Zero-range trimers of two identical ⁴¹K bosons and one ⁴⁰K atom

Two identical ⁴¹K bosons and one ⁴⁰K atom are at rest in the continuum, with orbital angular momentum L = 0. Units are such that ħ²/2m = 40/41 and 1. The ⁴¹K–⁴⁰K pairs alone have zero-range s-wave forces, which act only while the third particle's wave number q is below Λ = 1. The scattering length is a = −30, −100, −3000, ∞, 5000, 300 or 40. Enclose the trimers' energies E = −B.

Bounds and ranges are rounded outwards (lower ends down, upper ends up), with λ rounded up. Percentage excesses come from the printed bounds.

Counting levels. Below the dimer threshold, the number of levels under −B equals the number of eigenvalues above 1 of the Skorniakov–Ter-Martirosian kernel K(q, q′) on 0 < q < Λ (Birman–Schwinger). With k = ħ²/2m, a pair ij and its spectator l have kinetic energy κp² + νq², where κ = kᵢ + kⱼ and ν = kₗ + kᵢkⱼ/κ, and d(q) is the pair's inverse scattering amplitude. Passing a particle k from a pair κ to a pair κ′ contributes w/(π sin φ) times the Legendre function Q₀(z) = artanh(1/z), where sin φ = k/√(κκ′) and w counts the exchanges:
⁴¹K–⁴⁰K has κ = 81/41 and ν ≈ 1.469, so d(q) = √(0.7438q² + (41/81)B) − 1/a;
w = 1 and sin φ ≈ 0.5062 give K ≈ 0.6289 Q₀[((81/41)q² + (81/41)q′² + B)/(2qq′)]/√(d(q) d(q′)).
These decimals are rounded, and everything is calculated from the unrounded κ, ν and sin φ.

Scale invariance. At B = 1/a = 0 and without the cut-off, K multiplies q^(is − 1/2) by 2w sinh(φs)/[s sin 2φ cosh(πs/2)]. At s = 0 and φ ≈ 0.53074 this becomes 2wφ/sin 2φ, which is at most λ = 1.216. It falls to 1 at s₀ ∈ [0.42023, 0.42024], so when every a is infinite there is an Efimov tower, with energy ratios tending to exp(2π/s₀) ≈ 3.1×10⁶. Since Q₀ is positive and falls as B grows, Schur's test rules out levels below −B if d(q) ≥ λq√(ν/κ) for all q < Λ. Take a = ∞. The worst q is Λ, so B ≤ κ(λΛ√(ν/κ) + 1/a)² − νΛ² ≤ 0.704.

Sharper tests. A trace of K² or K⁴ below 1 also excludes levels. For two-sided bounds, K is interpolated at n Gauss points on each of about 12 panels (more at shallower depths). Analyticity bounds the error in the Hilbert–Schmidt norm by a δ ∝ 3⁻ⁿ, and no eigenvalue moves by more. For the lowest level:
test | B ≥ | B ≤ | its excess over the best lower bound | time
Schur's test | – | 0.704 | 5.2×10⁶% | <0.01 s
tr K² < 1 | – | 0.000437 | 3153% | 0.05 s
tr K⁴ < 1 | – | 3.87×10⁻⁵ | 188% | 0.07 s
n = 7, δ ≈ 0.23 | – | 0.00786 | 58413% | 0.04 s
n = 10, δ ≈ 0.0084 | 8.5×10⁻⁶ | 2.1×10⁻⁵ | 56% | 0.1 s
n = 14, δ ≈ 0.00010 | 1.33×10⁻⁵ | 1.36×10⁻⁵ | 1.2% | 0.1 s
n = 19, δ ≈ 4.3×10⁻⁷ | 1.34329×10⁻⁵ | 1.34339×10⁻⁵ | 0.0074% | 0.2 s
At that level K's largest eigenvalues in size are about 1.000, 0.617, 0.337, 0.178 and 0.094; all but the 1 are slack in the traces. As the depth below threshold shrinks, the three highest eigenvalues rise (uncertified; the trace runs over all, unrounded):
depth | first | second | third | tr K²
0.001 | 0.8412 | 0.3718 | 0.1476 | 0.8718
0.0001 | 0.9410 | 0.5127 | 0.2475 | 1.227
1×10⁻⁵ | 1.007 | 0.6306 | 0.3495 | 1.583
1×10⁻⁶ | 1.053 | 0.7263 | 0.4461 | 1.940
1×10⁻⁷ | 1.085 | 0.8033 | 0.5338 | 2.296
1×10⁻⁹ | 1.127 | 0.9152 | 0.6796 | 3.008
1×10⁻¹¹ | 1.152 | 0.9893 | 0.7898 | 3.721

The spectrum, with n = 19 (14 for the last column) and up to five levels. Depths are measured from the threshold.
a | threshold B | depths of the levels | any other is shallower than
−30 | 0 | none found | 1×10⁻¹¹
−100 | 0 | none found | 1×10⁻¹¹
−3000 | 0 | [6.743×10⁻⁶, 6.744×10⁻⁶] | 1×10⁻¹¹
∞ | 0 | [1.343×10⁻⁵, 1.344×10⁻⁵] | 1×10⁻¹¹
5000 | 7.902×10⁻⁸ | [1.803×10⁻⁵, 1.804×10⁻⁵]; [1.177×10⁻⁸, 1.178×10⁻⁸] | 1×10⁻¹¹
300 | 2.195×10⁻⁵ | [0.0001197, 0.0001198] | 2×10⁻⁹
40 | 0.001235 | [0.001506, 0.001507] | 1×10⁻⁷
At a = −3000 the trimer is Borromean, as no pair binds.